Is there a gap in a chain of 2 species with biased exchange?

Each site of an infinite chain has the states |0⟩, |1⟩, and H = Σhᵢ, where hᵢ acts on 2 consecutive sites as P₁, the projector on
P₁: |01⟩ − 2|10⟩
Bound Δ, the infimum of the positive spectrum over all finite defects and domain walls between zero-energy states.

All bounds are rounded outwards (lower ones down, upper ones up). The percentage after “at least” comes from the printed bounds, and is rounded down.

The moves conserve the count N(1). Up to period 3, the repeating patterns on which no term acts are 0 and 1.

Upper bounds. H maps a finite defect in such patterns only to other shapes and positions of it, and any positive level among these is at least Δ (z is the Bloch phase per step, tried at ±1). A search of hundreds of defects for low levels gave this example:
- …000 1 000… only hops, in steps of 1. On it 5H = 5 − 2z − 2z⁻¹. At z = 1 this is 1/5.

On 3 sites, h₁+h₂ splits the strings on which it acts into connected classes:
001 010 100 (and 1 more with this spectrum): [[1,−2,0], [−2,5,−2], [0,−2,4]]/5, eigenvalues 0, 3/5, 7/5

On 4 sites, h₁+h₂+h₃ has these classes:
0001 0010 0100 1000 (and 1 more with this spectrum): [[1,−2,0,0], [−2,5,−2,0], [0,−2,5,−2], [0,0,−2,4]]/5, characteristic polynomial x(x − 1)(25x² − 50x + 17), eigenvalues 0, (5 − 2√2)/5, 1, (5 + 2√2)/5
0011 0101 0110 1001 1010 1100: [[1,−2,0,0,0,0], [−2,6,−2,−2,0,0], [0,−2,5,0,−2,0], [0,−2,0,5,−2,0], [0,0,−2,−2,9,−2], [0,0,0,0,−2,4]]/5, characteristic polynomial x(x − 1)(25x² − 50x + 17)(25x² − 75x + 42), eigenvalues 0, (5 − 2√2)/5, (15 − √57)/10, 1, (5 + 2√2)/5, …

Lower bounds. Let εₘ be the least nonzero level of m consecutive terms with open ends. Terms more than 1 apart commute, so their products are ≥ 0, and ‖h‖ ≤ 1. Squaring the block and adding its translates, as Knabe did, then gives Δ ≥ (mεₘ − 1)/(m − 1). A semidefinite program also finds a γ for which H² − γH splits into positive m-term pieces and positive distant products, so Δ ≥ γ.
m | largest matrix | εₘ ≥ | in the class of | Knabe | unknowns in the program | γ | seconds
2 | 3 | 3/5 | 001 | 1/5 | 1 | 0.200000 | 0.01
3 | 6 | 0.4343 | 0001 | 0.151 | – | not run | <0.01
4 | 10 | 0.3527 | 00001 | 0.136 | – | not run | <0.01
5 | 20 | 0.3071 | 000001 | 0.133 | – | not run | <0.01
6 | 35 | 0.2792 | 0000001 | 0.135 | – | not run | 0.01
7 | 70 | 0.2608 | 00000001 | 0.1376 | – | not run | 0.02
8 | 126 | 0.2482 | 000000001 | 0.1408 | – | not run | 0.04
9 | 252 | 0.2391 | 0000000001 | 0.143 | – | not run | 0.1

A short certificate, checked exactly, is M = {h₁,h₂} + (2/5)h₁ + (2/5)h₂ ≥ 0, with h² = h. The anticommutators have total weight 1 at distance 1, as in H², and farther terms commute and have products ≥ 0. So the translates of M add up to at most H² − (1/5)H, and Δ ≥ 1/5. On each class of connected states on which a term acts, M is
001 010 100 (and 1 more with this spectrum): [[2,−6,4], [−6,18,−12], [4,−12,8]]/25, eigenvalues 0 (×2), 28/25

The certificate meets the defect's level, so Δ = 1/5 exactly. The level ε₉ exceeds Δ by at least 19%.